Spin conditions in density-matrix bounds: CuH₂, (7e, 5o)

The model geometry is C2v, with these bond lengths in Å: each Cu–H 1.53. Angle: H1–Cu–H2 126°. H is the Coulomb Hamiltonian of 7 electrons in the 5 natural orbitals of a ²B₂ CASSCF/cc-pVTZ solution, with 12 inner orbitals (6 a₁, 1 a₂, 3 b₁, 2 b₂) kept full. This finite model is defined by its integrals in double precision, and its lower bounds say nothing about the continuum.

Orbitals (C2v labels; main atomic weights):
1 (a₁): σ(Cu–H); H 1s 70%, Cu 4s 28%
2 (a₁): Cu 3d
3 (b₂): σ(Cu–H); H 1s 79%, Cu 3d 16%
4 (b₂): σ*(Cu–H); Cu 3d 83%, H 1s 15%
5 (a₁): σ*(Cu–H); Cu 4s 55%, H 1s 21%, non-valence 23%

The determinant Φ with occupations |22210⟩ and unpaired spins up lies at −1640.0580 hartree. E is H's lowest doublet eigenvalue, in millihartree (mEh) from there, and −E will be called the correlation energy. How much does each way of imposing the spin tighten the lower bound, and can the bounds order the doublet and the quartet of this H?

Energy bounds are rounded outwards (lower ones down, upper ones up). The gaps and percentages that follow come from the printed numbers, and are rounded up where marked ≤.

⟨H⟩ is linear in the one- and two-electron density matrices (the moments), so its minimum under conditions that every state obeys is a lower bound, here certified in interval arithmetic. The minimizing moments are called the optimum. With annihilators a, occupations n = a†a and their total N, ⟨B†B⟩ ≥ 0 for any linear combination B of monomials aa (D), a†a† (Q) or a†a (G). For aaa (T1) or a†aa (T2), the three-electron terms cancel in ⟨B†B + BB†⟩ ≥ 0. T2′ is ⟨B†B + CC†⟩ ≥ 0, where C is of type a†aa and B adds single annihilators to it.

Full CI (20 ²B₂ functions) gives a state Ψ with the leading weights |22210⟩ 0.979, |21121⟩ 0.014, |22012⟩ 0.0025, |20212⟩ 0.0015, |02212⟩ 0.0012, |12121⟩ 0.00098 and occupations 1.996, 1.982, 1.979, 1.015, 0.027. Ψ proves E ≤ −20.978 and is numerically exact, so a lower bound's gap to that is its own slack. The lowest quartet (⁴B₂, led by |21121⟩ 0.593, |21211⟩ 0.296) is at most 424.481.

With only ⟨X(N − 7)⟩ = 0, for X = 1 or a†a, every spin is admitted. ⟨X(S_z − 1/2)⟩ = 0 admits every S ≥ 1/2. ⟨S²⟩ = 3/4 can also be put on spin-averaged moments. One can also fix ⟨S²⟩ together with any S_z of the doublet. In the top component, S_z = 1/2, which is Ψ's and has 4 ↑ and 3 ↓ electrons, ⟨S₋S₊⟩ = 3/4 − 1/2×3/2 = 0, so ⟨XS₊⟩ = 0 as well.

Lower bounds on E, with gaps over the correlation energy:
imposed | moments | DQG | DQG+T1 | DQG+T1+T2′ | seconds | ⟨S²⟩ at DQG
no spin | 106 | −24.77 (18%) | −24.01 (14%) | −21.001 (0.11%) | 0.04/0.07/0.3 | 0.73
S², averaged | 106 | −23.97 (14%) | −23.38 (11%) | −20.999 (0.10%) | 0.04/0.06/0.2 | 0.75
S_z = 1/2 alone | 249 | −21.602 (3.0%) | −21.048 (0.33%) | −20.979 (≤ 0.0048%) | 0.1/0.2/0.7 | 0.75
S², S_z = 1/2, S₊ | 249 | −21.558 (2.8%) | −21.040 (0.30%) | −20.979 (≤ 0.0048%) | 0.1/0.2/0.7 | 0.75

The top component closes 81% of the averaged DQG gap.

Even in the top component, the DQG optimum violates T1, for example on orbitals 3 [σ(Cu–H)] and 4, 5 [σ*(Cu–H)]. For B = a₅↑a₄↓a₃↓ (braces are anticommutators), {B†, B} = n₃↓n₄↓n₅↑ + (1−n₃↓)(1−n₄↓)(1−n₅↑) = 1 − n₃↓ − n₄↓ − n₅↑ + n₃↓n₄↓ + n₃↓n₅↑ + n₄↓n₅↑ has the mean 0.0011 in Ψ, but −0.0003 in that optimum. Alone, this inequality gives E ≥ −21.555, closing 0.5% of the gap.

There too, the DQG optimum violates T2, for example on orbitals 2 [Cu 3d] and 5 [σ*(Cu–H)]. For B = a†₅↑a₅↓a₂↓, {B†, B} = n₂↓(1−n₅↑)n₅↓ + (1−n₂↓)n₅↑(1−n₅↓) = n₅↑ − n₂↓n₅↑ + n₂↓n₅↓ − n₅↑n₅↓ has the mean 0.0005 in Ψ, but −0.0012 in that optimum. Alone, this inequality gives E ≥ −21.457, closing 17% of the gap.

With averaged moments, the DQG optimum violates T1, for example on orbitals 2 [Cu 3d], 3 [σ(Cu–H)] and 5 [σ*(Cu–H)]. Take B₁ = a₅↑a₃↓a₃↑ and B₂ = a₅↑a₂↓a₂↑.
rounded mean of | averaged Ψ | DQG
{B₁†, B₁} = n₃↑n₃↓n₅↑ + (1−n₃↑)(1−n₃↓)(1−n₅↑) = 1 − n₃↑ − n₃↓ − n₅↑ + n₃↑n₃↓ + n₃↑n₅↑ + n₃↓n₅↑ | 0.0028 | 0.0017
{B₂†, B₂} = n₂↑n₂↓n₅↑ + (1−n₂↑)(1−n₂↓)(1−n₅↑) | 0.0047 | 0.0011
{B₁†, B₂} = [n₅↑ + (1−n₅↑)]a†₃↑a†₃↓a₂↓a₂↑ = a†₃↑a†₃↓a₂↓a₂↑ | 0.0019 | 0.0037
In the last column the cross term's size exceeds the Cauchy–Schwarz limit √(0.0017×0.0011) = 0.0014. For B = B₁ − B₂, ⟨B†B + BB†⟩ = 0.0017 + 0.0011 − 2×0.0037 = −0.0046, against 0.0037 in the averaged Ψ.

The quartet is bounded with averaged moments and ⟨S²⟩ = 15/4. With the top component's bounds and the two trial energies, that encloses its height above the doublet.
conditions | quartet ≥ | at least | at most
DQG | 424.480 | 424.480 − (−20.978) = 445.458 | 424.481 − (−21.558) = 446.039
DQG+T1 | 424.480 | 424.480 − (−20.978) = 445.458 | 424.481 − (−21.040) = 445.521
DQG+T1+T2′ | 424.480 | 424.480 − (−20.978) = 445.458 | 424.481 − (−20.979) = 445.460
DQG proves that the doublet is the lower of the two in these orbitals, and the last rung pins the splitting to a width of 0.002, or 0.00045% of the trial energies' difference.